Onsager's bound for 42 fermions with three internal states around a charge 42

In atomic units and in the continuum, 42 fermions of unit mass, each with three internal states, around a fixed charge 42 have H = Σ (pᵢ²/2 − 42/rᵢ) + Σ 1/rᵢⱼ, with 861 pairs. Bound the lowest energy E.

Final and intermediate bounds are rounded outwards (lower ones down, upper ones up), with their coefficients rounded in the safe direction. Gaps and percentages come from the printed numbers.

1. Bare shells. The repulsion is positive and can be dropped. The levels −882/n², with 3n² places each, fill as 3, 12, 27, so E ≥ −882·(3 + 12/4 + 27/9) = −7938.

2. Screened shells. Let v = δ/(e^(δr) − 1). Lowering the centrifugal 1/r² to v² + δv makes −42v solvable (Eckart), with levels −(42/n − nδ/2)²/2 for all ℓ < n. Once n²δ ≥ 84 a level counts as 0, which is higher. Their filled sum is at least
S = −(3/2)(42 − δ/2)² − 6(21 − δ)² − (27/2)(14 − 3δ/2)² = −7938 + 882δ − 147δ²/4.
A cloud with potential Q(1/r − v) turns p²/2 − 42/r into Q/42 of the screened operator plus 1 − Q/42 of the bare one, and each is filled separately.

3. One kernel for everything. The kernel w = 1/r − v has a positive Fourier transform (Mathieu's inequality), and w(0) = δ/2. So the w-energy of 42 unit charges and a central −Q, self-energies included, isn't negative: Σ 1/rᵢⱼ ≥ QΣ w(rᵢ) − (42 + Q²)δ/4. Here and below, the rows show the best Q from a scan of integers, and a few others.
Q = 21: E ≥ (1/2)S − (1/2)·7938 − (42/4 + 441/4)δ ≥ −7938 + 320.2δ − 18.38δ², at least −6544 for δ = 8.7.
Q = 28: E ≥ (2/3)S − (1/3)·7938 − (42/4 + 784/4)δ ≥ −7938 + 381.5δ − 24.5δ², at least −6453 for δ = 7.8.
Q = 42: E ≥ S − (42/4 + 1764/4)δ ≥ −7938 + 430.5δ − 36.75δ², at least −6678 for δ = 5.9.

4. Onsager's inequality. The kernel (1 − e^(−μr))/r < 1/r is positive definite, and completing its square about a potential u(r)/r with u(0) = 0 gives Σ 1/rᵢⱼ ≥ Σ u(rᵢ)/rᵢ − ½∫(u′² + u″²/μ²)dr − 21μ. For u = Q(1 − rv) the integral term is Q²(δ + δ³/(5μ²))(15 − π²)/36, and (15 − π²)/36 < 1/7. The best μ/δ is near (2Q²/735)^(1/3).
Q = 21, μ = 1.1δ: E ≥ (1/2)S − (1/2)·7938 − (441/7 + 441/(35·1.1²) + 42·1.1/2)δ ≥ −7938 + 344.4δ − 18.38δ², at least −6325 for δ = 9.4.
Q = 31, μ = 1.4δ: E ≥ (31/42)S − (11/42)·7938 − (961/7 + 961/(35·1.4²) + 42·1.4/2)δ ≥ −7938 + 470.3δ − 27.13δ², at least −5900 for δ = 8.7.
Q = 42, μ = 1.7δ: E ≥ S − (1764/7 + 1764/(35·1.7²) + 42·1.7/2)δ ≥ −7938 + 576.8δ − 36.75δ², at least −5675 for δ = 7.8.

5. A trial state. For this bound, take the filling 1s³ 2p⁹ 2s³ 3d¹⁵ 3s³ 3p⁹, which needn't be the atom's own. Average over determinants and drop exchange. By Newton's theorem each pair repels by at most ⟨1/r⟩ of its later member, so each subshell sees a point charge Z* and can be hydrogenic. Within a nodeless one there is a further factor 1 − C(4n, 2n)/16ⁿ, at most 5/8 for 1s, 0.73 for 2p and 0.78 for 3d. Some combination of hydrogenic 2p and 3p is orthogonal to the 2p already chosen, and serves as 3p with energy at most −Z*²/18; likewise for 2s and 3s.
1s³: Z* = 42 − 5/8 = 41.375, energy −3·41.375²/2 ≤ −2567
2p⁹: Z* = 42 − 3 − 4·0.73 = 36.08, energy −9·36.08²/8 ≤ −1464
2s³: Z* = 42 − 12 − 1 = 29, energy −3·29²/8 ≤ −315
3d¹⁵: Z* = 42 − 15 − 7·0.78 = 21.54, energy −15·21.54²/18 ≤ −386
3s³: Z* = 42 − 30 − 1 = 11, energy −3·11²/18 ≤ −20
3p⁹: Z* = 42 − 33 − 4 = 5, energy −9·5²/18 ≤ −12
The sum gives E ≤ −4764.

Result: −5675 ≤ E ≤ −4764. Relative to the trial state's total binding, 4764, the gaps are 66.6% (no repulsion), 35.5% (Onsager, one kernel) and 19.1% (Onsager). Screening with Q = 42 closes 71.3% of the first gap.

Uncertified slack: at Q = 42 and δ = 7.8 the true one-particle levels are 1s³ −725.8, 2s³ −87.1, 2p⁹ −82.3, 3s³ −2.6, 3p⁹ −0.077, with 15 left near zero. They sum to about −3188, against S ≈ −3294, so step 2 loses 106. A numerical mean field with exchange gives −5017, which is 253 below the trial bound. That leaves 552 of the gap 911 to Onsager's step and that estimate's own error.

Second case. 42 fermions of unit mass, each with three internal states, around a fixed charge 45 have H = Σ (pᵢ²/2 − 45/rᵢ) + Σ 1/rᵢⱼ, with 861 pairs.

1. Bare shells. The levels −2025/(2n²), with 3n² places each, fill as 3, 12, 27, so E ≥ −(2025/2)·(3 + 12/4 + 27/9) = −18225/2 ≥ −9113.

2. Screened shells. Their filled sum is at least
S = −(3/2)(45 − δ/2)² − 6(45/2 − δ)² − (27/2)(15 − 3δ/2)² = −18225/2 + 945δ − 147δ²/4.

3. Onsager's inequality. The kernel (1 − e^(−μr))/r < 1/r is positive definite, and completing its square about a potential u(r)/r with u(0) = 0 gives Σ 1/rᵢⱼ ≥ Σ u(rᵢ)/rᵢ − ½∫(u′² + u″²/μ²)dr − 21μ. The best μ/δ is near (2Q²/735)^(1/3).
Q = 21, μ = 1.1δ: E ≥ (7/15)S − (8/15)·9113 − (441/7 + 441/(35·1.1²) + 42·1.1/2)δ ≥ −9113 + 344.4δ − 17.15δ², at least −7384 for δ = 10.
Q = 31, μ = 1.4δ: E ≥ (31/45)S − (14/45)·9113 − (961/7 + 961/(35·1.4²) + 42·1.4/2)δ ≥ −9113 + 470.3δ − 25.32δ², at least −6930 for δ = 9.3.
Q = 42, μ = 1.7δ: E ≥ (14/15)S − (1/15)·9113 − (1764/7 + 1764/(35·1.7²) + 42·1.7/2)δ ≥ −9113 + 576.8δ − 34.3δ², at least −6689 for δ = 8.4.
Q = 45, μ = 1.8δ: E ≥ S − (2025/7 + 2025/(35·1.8²) + 42·1.8/2)δ ≥ −9113 + 600.0δ − 36.75δ², at least −6665 for δ = 8.2.

4. A trial state.
1s³: Z* = 45 − 5/8 = 44.375, energy −3·44.375²/2 ≤ −2953
2p⁹: Z* = 45 − 3 − 4·0.73 = 39.08, energy −9·39.08²/8 ≤ −1718
2s³: Z* = 45 − 12 − 1 = 32, energy −3·32²/8 = −384
3d¹⁵: Z* = 45 − 15 − 7·0.78 = 24.54, energy −15·24.54²/18 ≤ −501
3s³: Z* = 45 − 30 − 1 = 14, energy −3·14²/18 ≤ −32
3p⁹: Z* = 45 − 33 − 4 = 8, energy −9·8²/18 = −32
The sum gives E ≤ −5620.

Result: −6665 ≤ E ≤ −5620. Relative to the trial state's total binding, 5620, the gaps are 62.2% (no repulsion) and 18.6% (Onsager). Screening with Q = 45 closes 70.1% of the first gap.

Uncertified slack: at Q = 45 and δ = 8.2 the true one-particle levels are 1s³ −836.4, 2s³ −102.2, 2p⁹ −96.9, 3s³ −3.6, 3p⁹ −0.59, with 15 left near zero. They sum to about −3704, against S ≈ −3835, so step 2 loses 131. A numerical mean field with exchange gives −5920, which is 300 below the trial bound. That leaves 614 of the gap 1045 to Onsager's step and that estimate's own error.